Moment hierarchy for the spin-1/2 XXZ model on the honeycomb lattice, Δ = −0.25

Spins 1/2 with Pauli matrices X, Y, Z sit on the infinite honeycomb lattice. Its 2D cell has two sites (A1, A2), and A2(−1,0) is A2 shifted by (−1,0) cells. Each cell's three bonds are equivalent, with J = 1: A1–A2, A1–A2(−1,0), A1–A2(0,−1).
H = Σ J (XᵢXⱼ + YᵢYⱼ + Δ ZᵢZⱼ) counts each bond once, with Δ = −0.25. Bound the ground-state energy per site, e.

Bounds and proved ranges are rounded outwards (lower ends down, upper ends up), and a tiny safety margin can shift even round values. Gaps and percentages come from the printed numbers.

Let t be the mean of ⟨XX + YY⟩ over the bonds and z that of ⟨ZZ⟩ over the bonds. Then e = 1.5 t − 0.375 z. Averaged over spin rotations about z, a bond has ⟨XX⟩ = ⟨YY⟩ = t/2. Squares give a first bound. Products are symmetrized, so that anticommuting strings cancel, and a string outside H is bounded by ±1.
Call A1 site 0 and A2, A2(−1,0), A2(0,−1) sites 1 to 3, with T₁ = X₀X₁+X₀X₂+X₀X₃+Y₀Y₁+Y₀Y₂+Y₀Y₃ and T₂ = Z₀Z₁+Z₀Z₂+Z₀Z₃. For V = 4.44 + T₁ − 0.03 T₂,
  0 ≤ V² = 19.7136 + 8.88 T₁ − 0.2664 T₂ + T₁² − 0.06 T₁T₂ + 0.0009 T₂².
On average T₁ = 3t, T₂ = 3z, T₁² ≤ 18 − 6z, T₁T₂ = −3t and T₂² ≤ 9, so 26.82 t − 6.7992 z ≥ −37.7217.
Multiplying by 0.05593 gives e ≥ −2.10978 + R, with the remainder R = −0.00005 t + 0.00528 z (rounded away from zero). Since t ≤ 2 and z ≥ −1, R ≥ −0.00538. So e ≥ −2.1152.

Any state bounds e from above. These repeat a unit along the given cell vectors, perhaps with commuting or disjoint gates on top, so that interval arithmetic can evaluate them on the infinite lattice.
optimized unit | repeated by | e ≤
two unentangled spins | (1,0) (0,1) | −1.5 + 10⁻⁶
two spins with 3 commuting gates exp(−iθSᶻSᶻ), one a bond, in local axes | (1,0) (0,1) | −1.6003
one 16-site cluster | (3,−2) (1,2) | −1.5928
one 16-site cluster joined by four 4-site gates | (3,−2) (1,2) | −1.6164

The matrix ⟨P†Q⟩ over any list of operators is positive semidefinite in every state. A ground state averaged over symmetries keeps its energy, so entries can be equated under translations and 12 point operations, and many vanish or coincide by spin symmetries and time reversal. Optimizing over the remaining entries, or moments, is a semidefinite program, whose dual certificate is verified in interval arithmetic. The list is centred on A1, with 1 included, and reach is the sum of an operator's sites' distances from the centre, in bonds. For example, with A1, A2, A2(−1,0), A2(0,−1) as sites 0 to 3, the matrix's real part includes
P \ Q | X₀ | X₁ | X₂ | iZ₀Y₂ | iZ₀Y₃
X₀ | 1 | (1/2)t | (1/2)t | (1/2)t | (1/2)t
X₁ | (1/2)t | 1 | ⟨X₁X₂⟩ | 0 | 0
X₂ | (1/2)t | ⟨X₁X₂⟩ | 1 | −z | 0
iZ₀Y₂ | (1/2)t | 0 | −z | 1 | ⟨X₁X₂⟩
iZ₀Y₃ | (1/2)t | 0 | 0 | ⟨X₁X₂⟩ | 1

rung | operators added (how many) | moments | e ≥ | relative gap to −1.6164 | uncertified t, z | seconds
1 | X, Y, Z to reach 1 (12); H's own bond strings to reach 1 (9) | 4 | −1.8751 | 16% | −1.33, −0.33 | <0.1
2 | X, Y, Z to reach 8 (327); H's own bond strings to reach 9 (171) | 286 | −1.8751 | 16% | −1.33, −0.33 | 0.3
3 | other Pauli strings on bonds to reach 7 (216) | 411 | −1.6740 | 3.6% | −1.18, −0.24 | 0.8
4 | products of spins two steps apart to reach 2 (81) | 734 | −1.6626 | 2.9% | −1.16, −0.22 | 1
5 | three-spin products to reach 3 (243) | 1376 | −1.6457 | 1.8% | −1.15, −0.22 | 2
6 | H's own bond strings to reach 11 (243); other Pauli strings on bonds to reach 11 (486); products of spins two steps apart to reach 4 (243); three-spin products to reach 7 (729) | 4026 | −1.6380 | 1.3% | −1.14, −0.21 | 27
Three-spin products live on connected triples.

Starting from rung 5's −1.6457, each group of operators is either dropped or extended by one shell, and the extensions' gains were used to choose rung 6:
operators | e ≥ if dropped | next reach (how many) | moments | e ≥ if extended
X, Y, Z | −1.6635 | not run | – | –
H's own bond strings | −1.6458 | 11 (243) | 1526 | −1.6457
other Pauli strings on bonds | −1.6575 | 9 (342) | 1520 | −1.6440
products of spins two steps apart | −1.6472 | 4 (243) | 1749 | −1.6419
three-spin products | −1.6626 | 5 (324) | 1683 | −1.6440
Dropping X, Y, Z costs most, 0.0178 or 61% of that rung's gap. Of the extensions that were run, that of products of spins two steps apart gains most, 0.0038 or 13% of that rung's gap.

Rung 6 raises the −2.1152 worked out above to −1.6380, with a separate certificate that isn't printed. So −1.6380 ≤ e ≤ −1.6164, which is 0.1164 to 0.1380 below the unentangled state's −1.5. Quantum Monte Carlo on 968 sites at temperature 1/10 gives an uncertified −1.6270 ± 0.0004, 51% of the way from the lower bound to the upper. Minimizing and maximizing a mean under rung 5 and e ≤ −1.6164 bounds it too.
symmetry-averaged mean | rung 6, uncertified | best trial state | proved range
t | −1.143 | −1.124 | −1.157 to −1.108
z | −0.206 | −0.185 | −0.300 to −0.125
XX on A1–A1(1,0) (2 steps) | 0.467 | not run | 0.402 to 0.509
XX on A1–A2(1,−1) (3 steps) | −0.452 | not run | −0.522 to −0.350
XX on A1–A2(1,0) (3 steps) | −0.435 | not run | −0.506 to −0.327
XX on A1–A1(1,1) (4 steps) | 0.434 | not run | 0.296 to 0.520
XX on A1–A1(2,0) (4 steps) | 0.426 | not run | not run

At other values of Δ, rung 5 and a state with commuting gates, its repeating unit and angles chosen afresh for each row, give these bounds, beside the rung's uncertified means:
Δ | e ≥ | e ≤ | relative gap | t | z | XX on A1–A1(1,0)
−0.85 | −1.5106 | −1.5042 | 0.43% | −1.07 | −0.07 | 0.51
−0.65 | −1.5414 | −1.5227 | 1.2% | −1.11 | −0.13 | 0.50
−0.45 | −1.5871 | −1.5551 | 2.1% | −1.14 | −0.17 | 0.49
−0.05 | −1.7159 | −1.6567 | 3.6% | −1.16 | −0.25 | 0.44
0.15 | −1.7970 | −1.7226 | 4.3% | −1.15 | −0.29 | 0.42
0.55 | −1.9909 | −1.8770 | 6.1% | −1.13 | −0.36 | 0.36